Pair binding on a six-site cluster with seven bonds in the repulsive Hubbard model, over a range of U

The six sites have one orbital each, and the seven bonds are 1–2–3–4–5–6, 2–5 and 3–6. The Hamiltonian is H = −t Σ hᵢⱼ + U Σ nᵢ↑nᵢ↓, where hᵢⱼ = Σσ (c†ᵢσ cⱼσ + h.c.) hops along a bond. Here t = 1, so energies are in units of t.

E(N) is the lowest energy of this finite model with N electrons, and Δ = E(6) + E(4) − 2E(5) is negative when a pair binds. What is its sign throughout 1.5 ≤ U ≤ 4?

Lower bounds are rounded down, intervals where Δ's sign is proved are rounded inwards, and those that contain a change of sign outwards. Percentages come from the printed intervals.

The one-electron levels are ±2.524, ±0.792 and 0 (twice), so five free electrons leave an open shell, with one in the two orbitals at 0. Values on a grid prove nothing in between, but each E is a minimum of functions linear in U, and so is concave. It therefore lies above the chord through any two lower bounds, between their points, and below the straight line ⟨H(U)⟩ of any one trial state, whose slope is that state's number of doubly occupied sites. The lower bounds below come from verified Cholesky factorizations (the numbers of multiplets are 225 for N = 4, 300 for N = 5 and 400 for N = 6; 0.4 s in all), and the lines from the lowest state at each point, rounded upwards.

U | E(4) ≥ | line above E(4) | E(5) ≥ | line above E(5) | E(6) ≥ | line above E(6)
1.5 | −5.7096 | −6.4489 + 0.493U | −5.3709 | −6.4059 + 0.6901U | −5.0533 | −6.3676 + 0.8763U
2 | −5.4806 | −6.3295 + 0.4245U | −5.0488 | −6.2487 + 0.6001U | −4.6406 | −6.1933 + 0.7765U
2.5 | −5.2835 | −6.197 + 0.3655U | −4.7694 | −6.0681 + 0.5196U | −4.2750 | −5.9944 + 0.6878U
2.75 | −5.1955 | −6.1283 + 0.3393U | −4.6441 | −5.9722 + 0.4831U | −4.1082 | −5.8887 + 0.6475U
3 | −5.1137 | −6.0591 + 0.3152U | −4.5276 | −5.8744 + 0.449U | −3.9511 | −5.7802 + 0.6098U
3.2 | −5.0525 | −6.0038 + 0.2974U | −4.4404 | −5.7953 + 0.4235U | −3.8320 | −5.692 + 0.5813U
3.5 | −4.9671 | −5.9216 + 0.2728U | −4.3188 | −5.6764 + 0.388U | −3.6637 | −5.5584 + 0.5414U
4 | −4.8399 | −5.7881 + 0.2371U | −4.1383 | −5.4809 + 0.3357U | −3.4082 | −5.3352 + 0.4818U

The lines above E(5) from U = 3.5 and 4 meet at U ≈ 3.73805, at a height of −4.2260. The rival chord, under the mean of E(4) and E(6), is at −4.2243 there and clears both ends too, so Δ > 0 on that whole interval. Between U = 3.2 and 3.5, the chord under E(5) minus the line −5.8479 + 0.43935U above the mean of E(4) and E(6) goes from 0.00158 to −0.008625, which gives Δ < 0 from 3.2 up to 3.24. Between U = 3.5 and 3.2, the chord under the mean of E(4) and E(6) minus the line −5.6764 + 0.388U above E(5) goes from 0.0030 to −0.00745, which gives Δ > 0 from 3.5 down to 3.42. The points were chosen one at a time, each near the middle of a stretch that was still open, skipping any where Δ is numerically near 0 at both ends. Using every interval's chords and the lines from its two ends, they decide this much:

point added | proved | share of the range left open
1.5 and 4 | Δ < 0 on (1.5, 1.55); Δ > 0 on (3.92, 4) | 95%
3 | Δ < 0 on (1.5, 1.58) and (2.96, 3.06); Δ > 0 on (3.81, 4) | 85%
2 | Δ < 0 on (1.5, 2.14) and (2.93, 3.06); Δ > 0 on (3.81, 4) | 62%
2.5 | Δ < 0 on (1.5, 2.72) and (2.79, 3.06); Δ > 0 on (3.81, 4) | 33%
3.5 | Δ < 0 on (1.5, 2.72) and (2.79, 3.1); Δ > 0 on (3.44, 4) | 16%
3.2 | Δ < 0 on (1.5, 2.72) and (2.79, 3.24); Δ > 0 on (3.42, 4) | 10%
2.75 | Δ < 0 on (1.5, 3.24); Δ > 0 on (3.42, 4) | 7.2%

Δ changes sign somewhere in 3.24 ≤ U ≤ 3.42. Repulsion alone thus binds a pair here: at U = 2, two copies of the cluster gain at least 0.0232 (in units of t) by holding 4 and 6 electrons instead of 5 each.